The saturation field of a Heisenberg magnet on an infinite decorated chain of three sites per cell

Site i has spin sᵢ and spin vector Sᵢ (ħ = 1). H is the sum of h over all shifts of the site numbers by multiples of 3. When −BΣᵢ Sᵢᶻ is added, the fully polarized state is a ground state exactly when B ≥ B*. Enclose B* for
  (a) h = S₁·S₂ + 3S₁·S₃ + S₁·S₅ + 4S₃·S₅ + S₃·S₆, with all spins 1/2
  (b) h = 2S₁·S₂ + 2S₁·S₃ + S₁·S₅ + 2S₃·S₅ + 2S₃·S₆, with all spins 1
  (c) h = 2S₁·S₂ + 2S₁·S₃ + 2S₁·S₅ + S₃·S₅ + S₃·S₆, with spin 1 on site 1; 1/2 on sites 2 and 3
  (d) h = 3S₁·S₂ + 2S₁·S₃ + 2S₁·S₅ + 2S₃·S₅ + 3S₃·S₆, with spin 1/2 on site 1; 1 on sites 2 and 3

Bounds are rounded outwards (lower ones down, upper ones up). Percentages come from the rounded numbers as printed.

(a) Put nᵢ = sᵢ − Sᵢᶻ ≥ 0 and let J be the couplings. Counted from the polarized state, the energy is Σ Jnᵢnⱼ + Σ (B − Σⱼ Jsⱼ)nᵢ plus the transverse exchange. With |A|² = A†A, that exchange is the cross part of W/2, where
  W = (1/6)|3S₁⁺ + 2S₂⁺|² + (2/3)|3S₁⁺ + S₃⁺|² + (5/3)|S₃⁺ + 2S₅⁺|² + |S₃⁺ + S₆⁺|² + (1/6)|3S₁⁺ + 2S₃⁺ + 2S₅⁺|² + translates.
The rest of W is Σ κᵢSᵢ⁻Sᵢ⁺, and Sᵢ⁻Sᵢ⁺ = nᵢ(2sᵢ + 1 − nᵢ) ≤ 2sᵢnᵢ. Both W and Σ Jnᵢnⱼ are nonnegative and can be dropped. So no number of flips lowers the energy once B ≥ Σⱼ Jsⱼ + κᵢsᵢ at every site:
site | Σⱼ Jsⱼ | κᵢ | field
1 | 5/2 | 3/2 + 6 + 3/2 = 9 | 7
2 | 3 | 2/3 + 20/3 + 2/3 = 8 | 7
3 | 9/2 | 2/3 + 5/3 + 1 + 1 + 2/3 = 5 | 7
So B* ≤ 7.

One magnon, made by Σ uᵢSᵢ⁻, lowers the energy if B < Σ Jsᵢsⱼ(uᵢ − uⱼ)²/Σ sᵢuᵢ². With u = (−2, 3, 6), changing sign from cell to cell,
  B* ≥ [(1/4)·5² + (3/4)·8² + (1/4)·1² + 9² + (1/4)·12²]/[(1/2)·2² + (1/2)·3² + (1/2)·6²] = 7. The bounds meet, so B* = 7.

(b) Now
  W = 2|S₁⁺ + S₂⁺|² + (2/7)|3S₁⁺ + S₃⁺|² + (9/56)|4S₁⁺ + S₃⁺|² + (2/7)|S₃⁺ + 3S₅⁺|² + (9/56)|S₃⁺ + 4S₅⁺|² + 2|S₃⁺ + S₆⁺|² + (1/4)|2S₁⁺ + S₃⁺ + 2S₅⁺|² + translates.
It is enough that B reach these fields:
site | Σⱼ Jsⱼ | κᵢ | field
1 | 5 | 2 + 18/7 + 18/7 + 1 = 57/7 | 92/7
2 | 5 | 2 + 18/7 + 18/7 + 1 = 57/7 | 92/7
3 | 8 | 2/7 + 9/56 + 2/7 + 9/56 + 2 + 2 + 1/4 = 36/7 | 92/7
So B* ≤ 92/7.

With u = (−2, 2, 7), changing sign from cell to cell,
  B* ≥ [2·4² + 4·9² + 2·14²]/[2·2² + 7²] = 748/57 ≥ 13.1228.

Hence 13.1228 ≤ B* ≤ 13.1429, a gap of 0.15% of the lower bound.

(c) Now
  W = (1/5)|S₁⁺ + S₂⁺|² + (3/20)|3S₁⁺ + 4S₂⁺|² + (1/4)|S₁⁺ + 4S₃⁺|² + (1/5)|S₁⁺ + S₅⁺|² + |S₃⁺ + S₆⁺|² + (1/5)|S₁⁺ + S₃⁺ + S₅⁺|² + (2/5)|2S₁⁺ + S₃⁺ + 2S₅⁺|² + translates.
It is enough that B reach these fields:
site | Σⱼ Jsⱼ | κᵢ | field
1 | 3 | 1/5 + 27/20 + 1/4 + 1/5 + 1/5 + 8/5 = 19/5 | 34/5
2 | 9/2 | 1/5 + 12/5 + 1/5 + 1/5 + 8/5 = 23/5 | 34/5
3 | 7/2 | 4 + 1 + 1 + 1/5 + 2/5 = 33/5 | 34/5
So B* ≤ 34/5.

With u = (−3, 5, 1) in every cell,
  B* ≥ [2·8² + (5/4)·4²]/[3² + (1/2)·5² + (1/2)·1²] = 74/11 ≥ 6.7272.

Hence 6.7272 ≤ B* ≤ 6.8, a gap of 1.1% of the lower bound.

(d) Now
  W = 3|S₁⁺ + S₂⁺|² + (1/3)|4S₁⁺ + S₃⁺|² + (1/3)|S₃⁺ + 4S₅⁺|² + 3|S₃⁺ + S₆⁺|² + (2/9)|3S₁⁺ + S₃⁺ + 3S₅⁺|² + translates.
It is enough that B reach these fields:
site | Σⱼ Jsⱼ | κᵢ | field
1 | 7 | 3 + 16/3 + 2 = 31/3 | 73/6
2 | 9/2 | 3 + 16/3 + 2 = 31/3 | 89/6
3 | 9 | 1/3 + 1/3 + 3 + 3 + 2/9 = 62/9 | 143/9
So B* ≤ 143/9.

With u = (−1, 1, 5), changing sign from cell to cell,
  B* ≥ [(3/2)·2² + 3·6² + 3·10²]/[(3/2)·1² + 5²] = 828/53 ≥ 15.6226.

Hence 15.6226 ≤ B* ≤ 15.8889, a gap of 1.7% of the lower bound.